Diffusion coefficient of a generalized exclusion process with up to 2 particles a site

Each site of an infinite chain holds 0 to 2 particles. Strings of adjacent sites change at these rates:
10 ⇌ 01: 2 both ways
11 ⇌ 02: 2 both ways
20 ⇌ 11: 2 both ways
21 ⇌ 12: 2 both ways
In equilibrium the sites are independent, and 0, 1, 2 have probabilities 1/7, 2/7, 4/7. Particles are conserved, so there is no gap: if nothing else is conserved, hydrodynamics predicts that a wave of small wave number k relaxes at the rate Dk². Bound the Green–Kubo coefficient D.

Bounds are rounded outwards (lower ones down, upper ones up). Percentages come from the printed bounds, and the one after “at least” is rounded down.

The density is 10/7, and the particle number's variance per site is χ = 26/49. By the Varadhan–Spohn formula, Dχ is the infimum of ΣPc(d + δG)². The sum is over the forward moves, of probability P, rate c and particle displacement d, and δG is the change in any weighted count G of local patterns. G = 0 gives Dχ ≤ (2/49)(2) + (4/49)(2) + (4/49)(2) + (8/49)(2) = 36/49, so D ≤ 18/13.

Upper bounds. Let N count a pattern, with * for any site. Scaling one count optimally removes b²/A, where b = ΣPc·d·δG and A = ΣPc·δG². For G = N(12) − N(21), the flux Pc splits by (d, δG) as (1, −1): 288/2401, (1, 0): 1044/2401, (1, 1): 352/2401, (1, 2): 80/2401. The distinct gains from a pattern of up to 3 sites that contains no 0, alone or less its mirror image:
G | b | A | D ≤
N(12) | 16/343 | 912/2401 | 1.374
N(112) | 32/2401 | 0.3452 | 1.384
N(122) | 64/2401 | 0.2497 | 1.380
N(12) − N(21) | 32/343 | 960/2401 | 1.344
N(112) − N(211) | 64/2401 | 0.1735 | 1.377
N(122) − N(221) | 128/2401 | 0.2905 | 1.367
Together, N(12) − N(21) and N(122) − N(221) have A = [[960/2401,2944/16807], [2944/16807,34176/117649]] and b = (32/343, 128/2401). The weights −A⁻¹b = (−175/842, −49/842) remove b·A⁻¹b, and give D ≤ 1.343.

Lower bounds. Take other reversible rates a, of either sign, on the same moves, such that forward minus backward rates in a window equal h(window less its last site) − h(window less its first). Then ΣPa·δG = 0 for every G, and Cauchy–Schwarz gives Dχ ≥ (ΣPad)²/Σ(Pa²/c).
With each rule padded to 2 sites, take a = 1 for 10→01, 4 for 11→02, 4 for 20→11, 3 for 21→12. Then h = [1] + 4[2], where brackets test a pattern. So Dχ ≥ (58/49)²/(101/49), and D ≥ 1.281.
With each rule padded to 4 sites, take a = 7 for 0100→0010, 10 for 0101→0011, 6 for 0102→0012, 10 for 1100→1010, 13 for 1101→1011, 9 for 1102→1012, 6 for 2100→2010, 9 for 2101→2011, 5 for 2102→2012, 12 for 0110→0020, 13 for 0111→0021, 15 for 0112→0022, 11 for 1110→1020, 12 for 1111→1021, 14 for 1112→1022, 9 for 2110→2020, 10 for 2111→2021, 12 for 2112→2022, 12 for 0200→0110, 11 for 0201→0111, 9 for 0202→0112, 13 for 1200→1110, 12 for 1201→1111, 10 for 1202→1112, 15 for 2200→2110, 14 for 2201→2111, 12 for 2202→2112, 7 for 0210→0120, 9 for 0211→0121, 9 for 0212→0122, 9 for 1210→1120, 11 for 1211→1121, 11 for 1212→1122, 9 for 2210→2120, 11 for 2211→2121, 11 for 2212→2122. Then h = 7[*1*] + 3[*11] − [*12] + 12[*2*] + [*21] + 3[*22] − 3[1*1] + [1*2] + 3[11*] − 2[111] − 6[112] + [12*] + 4[121] − 2[122] + [2*1] + 3[2*2] − [21*] − 6[211] − 4[212] + 3[22*] − 2[221] − 6[222]. So Dχ ≥ (1362/343)²/(53401/2401), and D ≥ 1.336.

Optimizing over all patterns, or all such rates, within a window:
sites | independent choices of a | D ≥ | D ≤ | seconds
2 | 2 | 1.282 | 1.3436 | <0.01
3 | 2 | 1.282 | 1.34177 | 0.01
4 | 8 | 1.3369 | 1.34154 | 0.1
5 | 16 | 1.3378 | 1.34150 | 0.9
6 | 54 | 1.34095 | – | 0.5

So 1.34095 ≤ D ≤ 1.34150, a width of 0.041% of the upper bound. The uncorrelated estimate G = 0 is too high by at least 3.2%. With the same rates at other densities (a on 5 sites, G on 4):
density | bound from G = 0 | D ≥ | D ≤
26/103 | 1.542 | 1.519 | 1.522
14/19 | 1.352 | 1.296 | 1.302
78/43 | 1.607 | 1.591 | 1.593
666/343 | 1.819 | 1.815 | 1.817